Weighted cluster bounds for the extended Hubbard model of poly(1,3-cyclobutadienylene p-phenylene)

An infinite chain of C10H6 units is modelled by one π orbital on each of the sites A, B, C, D, E, F, G, L, M, O (carbon). Each cell's bonds, with the far end's cell offset in brackets, are of four types:
  α: A–B, A–D, B–C, C–D, with t = 2.4
  β: E–F, E–O, G–L, L–M, with t = 2.4
  γ: F–G, M–O, with t = 2.4
  δ: C–E, L–A(1), with t = 2.2
Coordination numbers are 3 for A, C, E and L, and 2 for B, D, F, G, M and O.

  H = Σ_bonds [−t T_ij + V q_i q_j] + Σ_sites (U/2) q_i²,

with T_ij = Σ_σ (c†_iσ c_jσ + h.c.) and q_i = n_i − 1. Here V = 2 and U = 8. Energies are in eV. There are n = 9/10 electrons per site, or 9 per cell (the neutral chain has 10 per cell, so it is doped), and e is the ground-state energy per site. How well do clusters of 2 to 8 sites bound e from below?

Bounds are rounded outwards (lower ones down, upper ones up), and levels are rounded down unless marked “about”. Unless stated otherwise, gaps and percentages come from the printed numbers.

Single bonds. Sharing each site's terms equally among its bonds writes H − μ Σ q_i, with μ = −7, as a sum of two-site operators h.
  α, 4 per cell (1 = A, 2 = B): h = −2.4 T_12 + 2 q_1 q_2 + (4/3) q_1² + 2 q_2² + (7/3) q_1 + 3.5 q_2. With N = 0 to 4 electrons the lowest levels are −0.5, −1.25 − 0.05√2329 ≥ −3.6630, −4.2854, 2.0142 and 67/6.
  β, 4 per cell (1 = E, 2 = F): the same h as α.
  γ, 2 per cell (1 = F, 2 = G): h = −2.4 T_12 + 2 q_1 q_2 + 2(q_1² + q_2²) + 3.5(q_1 + q_2). The levels are −1, −3.9, 1 − 0.2√601 ≥ −3.9031, 3.1 and 13.
  δ, 2 per cell (1 = C, 2 = E): h = −2.2 T_12 + 2 q_1 q_2 + (4/3)(q_1² + q_2²) + (7/3)(q_1 + q_2). The levels are 0, −3.2, −4.0793, 22/15 and 28/3.
A cell has ⟨Σ q_i⟩ = −1, so e ≥ [4 × (−4.2854) + 4 × (−4.2854) + 2 × (−3.9031) + 2 × (−4.0793) + 7]/10 = −4.3248.

Upper bounds come from trial states. Uncorrelated sites, filled at random so as to minimize just the on-site terms, have energy 0.424. A Hartree–Fock state (local spins up to 0.34, a net spin of 0.05 per site, densities that differ by up to 0.09 on equivalent sites) gives e ≤ −1.5341. Matrix-product states of bond dimension 16, 40 and 100 give e ≤ −1.6954, −1.7368 and −1.7430. A gap is the distance from a lower bound to −1.7430, relative to the energy 0.424 + 1.7430 = 2.1670 gained over the uncorrelated sites.

Anderson's clusters. Averaging a ground state over the lattice's symmetries keeps its energy and gives equivalent terms equal means. The equivalent sites are A ~ C, B ~ D, E ~ L and F ~ G ~ M ~ O. So if a cluster operator h has the same total coefficient, for each type of term, as one cell of H − μ Σ q_i, then 10e + μ = ⟨h⟩, which is at least the lowest level λ of h over all sectors of particle number and Sᶻ. Each bound has its own best μ, and a cluster's means refer to a mixture of the lowest states of h with the right density. Several clusters (I, II, …) may share h, and then their λ add. In equal sharing, each of them counts once for every symmetric copy that it has per cell. The table gives the lower bound on e when each total is shared equally, and when the shares are optimized. Sites are named by position, so B1 is site B of cell 1.
row | sites | shape | bonds | largest sector | equal weights | optimized | gap | seconds
(a) | E0 F0 G0; B0 C0 E0; A0 B0 D0 | path; path; path | 1β 1γ; 1α 1δ; 2α | 9 | −3.1556 | −2.9271 | 55% | 0.4
(b) | E0 F0 G0; B0 C0 E0; A0 B0 C0 | path; path; path | 1β 1γ; 1α 1δ; 2α | 9 | −3.1811 | −2.8967 | 53% | 0.3
(c) | C0 E0 F0 G0; A0 B0 C0 D0; E0 F0 G0 O0 | path; 4-ring; path | 1β 1γ 1δ; 4α; 2β 1γ | 36 | −2.5476 | −2.2996 | 26% | 0.9
(d) | C0 E0 F0 G0; A0 B0 C0 D0; B0 C0 D0 E0 | path; 4-ring; star | 1β 1γ 1δ; 4α; 2α 1δ | 36 | −2.6181 | −2.3080 | 26% | 1
(e) | B0 C0 E0 F0 G0; A0 B0 C0 D0 E0; E0 F0 G0 M0 O0 | path; 4-ring, one dangling site; path | 1α 1β 1γ 1δ; 4α 1δ; 2β 2γ | 100 | −2.5982 | −2.1838 | 20% | 2
(f) | B0 C0 E0 F0 G0; A0 B0 C0 D0 E0; C0 E0 F0 G0 O0 | path; 4-ring, one dangling site; tree | 1α 1β 1γ 1δ; 4α 1δ; 2β 1γ 1δ | 100 | −2.5751 | −2.0415 | 14% | 5
(g) | B0 C0 E0 F0 G0 O0; A0 B0 C0 D0 E0 F0 | tree; 4-ring, two dangling sites | 1α 2β 1γ 1δ; 4α 1β 1δ | 400 | −2.3939 | −2.0309 | 13% | 3
(h) | B0 C0 E0 F0 G0 O0; L0 A1 B1 C1 D1 E1 | tree; 4-ring, two dangling sites | 1α 2β 1γ 1δ; 4α 2δ | 400 | −2.5714 | −2.0120 | 12% | 2
(i) | A0 B0 C0 D0 E0 F0 G0; C0 E0 F0 G0 L0 M0 O0 | 4-ring, three dangling sites; 6-ring, one dangling site | 4α 1β 1γ 1δ; 4β 2γ 1δ | 1225 | −2.0587 | −1.9110 | 7.8% | 5
(j) | A0 B0 C0 D0 E0 F0 G0 O0 | 4-ring, four dangling sites | 4α 2β 1γ 1δ | 4900 | −2.0906 | −1.9430 | 9.2% | 12
With equal weights (e), (f), (h) and (j) each lose to some smaller cluster. Optimized, (f) with 5 sites beats every equal-weight row.

Number the sites as listed, from 1. Row (a) has bonds β 12, γ 23 in I, α 12, δ 23 in II and α 12 13 in III. Its optimized weights, at μ = −2.47, round to
  h on I = −9.6 T_12 − 4.8 T_23 + 5.77 q_1² + 16.13 q_2² − 0.13 q_3² + 8 q_1 q_2 + 4 q_2 q_3 + 4.13 q_1 + 9.84 q_2 + 0.04 q_3.
  h on II = −4.71 T_12 − 4.4 T_23 + 5.73 q_2² + 3.17 q_1² + 2.23 q_3² + 3.95 q_1 q_2 + 4 q_2 q_3 + 2.98 q_2 + 2.27 q_1 + 0.81 q_3.
  h on III = −4.89(T_12 + T_13)/2 + 2.27 q_1² + 4.83(q_2² + q_3²)/2 + 4.05(q_1 q_2 + q_1 q_3)/2 + 1.96 q_1 + 2.67(q_2 + q_3)/2.
With 0, 1, 2, … electrons the lowest levels are about 19.76, −5.50, −16.026, −16.025, −16.023, 5.44, 47.78 on I; 13.02, −1.91, −10.399, −10.401, −7.87, 4.95, 25.14 on II; 6.52, −0.73, −5.314, −5.315, −2.70, 5.07, 15.78 on III. The proved minima give e ≥ [−16.0260 − 10.4011 − 5.3155 + 2.47]/10 ≥ −2.9273. A separate certificate, not shown, has less rounded coefficients, and its own minima over all particle numbers give −2.9271.

Row (b) has bonds β 12, γ 23 in I, α 12, δ 23 in II and α 12 23 in III. In its certificate, at μ = −2.22, h is the sum over rows of the coefficient times the average of the operators.
operators | equal share | mean at equal shares (uncertified) | optimized coefficient, rounded
T_ij on α bonds, total −9.6:
  II: T_12 | 1/2 | 1.42 | −4.63
  III: T_12, T_23 | 1/2 | 1.36 | −4.97
q_i² on A and C, total 8:
  II: q_2² | 1/2 | 0.47 | 7.16
  III: q_1², q_3² | 1/2 | 0.26 | 0.84
q_i² on B and D, total 8:
  II: q_1² | 2/3 | 0.49 | 1.36
  III: q_2² | 1/3 | 0.42 | 6.64
q_i² on E and L, total 8:
  I: q_1² | 1/2 | 0.45 | 5.93
  II: q_3² | 1/2 | 0.53 | 2.07
q_i² on F, G, M and O, total 16:
  I: q_2² | 1/2 | 0.46 | 16.11
  I: q_3² | 1/2 | 0.06 | −0.11
q_i q_j on α bonds, total 8:
  II: q_1 q_2 | 1/2 | −0.27 | 2.76
  III: q_1 q_2, q_2 q_3 | 1/2 | −0.21 | 5.24
q_i on A and C, total 4.44:
  II: q_2 | 1/2 | 0.06 | 3.52
  III: q_1, q_3 | 1/2 | 0.02 | 0.92
q_i on B and D, total 4.44:
  II: q_1 | 2/3 | −0.39 | 1.45
  III: q_2 | 1/3 | −0.04 | 2.99
q_i on E and L, total 4.44:
  I: q_1 | 1/2 | 0.09 | 3.81
  II: q_3 | 1/2 | −0.44 | 0.63
q_i on F, G, M and O, total 8.88:
  I: q_2 | 1/2 | −0.08 | 8.86
  I: q_3 | 1/2 | −0.01 | 0.02
The terms that leave no choice add −9.6 T_12 − 4.8 T_23 + 8 q_1 q_2 + 4 q_2 q_3 on I; −4.4 T_23 + 4 q_2 q_3 on II.
The levels are about 21.24, −4.83, −15.829, −15.826, −15.829, 5.15, 46.62 on I; 11.75, −2.64, −10.091, −10.089, −8.59, 2.63, 22.95 on II; 8.81, −1.65, −5.269, −5.270, −5.272, 0.76, 16.63 on III. The proved minima give e ≥ [−15.8293 − 10.0909 − 5.2722 + 2.22]/10 ≥ −2.8973. A separate certificate with less rounded coefficients gives −2.8967. Equal weights let ⟨q_1⟩ in I exceed ⟨q_3⟩ in II by 0.53, and the optimum brings both to about −0.02.

Reweighting (b) gains 0.2844, or 20% of its gap at equal weights. By the unrounded bounds of separate runs, reweighting only q_i² gives 60% of that gain, only q_i gives 33%, only q_i q_j gives 1% and only T_ij gives under 1%. Reweighting all but q_i² gives 34%, all but q_i gives 62%, all but q_i q_j gives over 99% and all but T_ij gives over 99%.

The gap 1.1537 of (b) splits among the terms of H by the difference of their uncertified means:
term | coefficient per site | mean in the bound | in the best trial state | part of the gap
T_ij on α bonds | −0.96 | 1.3394 | 0.8860 | 0.435
T_ij on β bonds | −0.96 | 1.6821 | 1.0497 | 0.607
T_ij on γ bonds | −0.48 | 0.8567 | 1.2858 | −0.206
T_ij on δ bonds | −0.44 | 1.4017 | 0.8607 | 0.238
q_i² on A and C | 0.8 | 0.4169 | 0.4216 | 0.004
q_i² on B and D | 0.8 | 0.3807 | 0.2414 | −0.111
q_i² on E and L | 0.8 | 0.3628 | 0.3802 | 0.014
q_i² on F, G, M and O | 1.6 | 0.3757 | 0.3411 | −0.055
q_i q_j on α bonds | 0.8 | −0.1922 | −0.0880 | 0.083
q_i q_j on β bonds | 0.8 | −0.2733 | −0.1243 | 0.119
q_i q_j on γ bonds | 0.4 | −0.0914 | −0.1589 | −0.027
q_i q_j on δ bonds | 0.4 | −0.2213 | −0.0893 | 0.053

Result: −1.9110 ≤ e ≤ −1.7430 eV, a gap of 7.8%. The lower bound comes from row (i), by a separate certificate that is not shown. The best mean-field energy found, −1.5341, is too high by 0.2089 to 0.3769.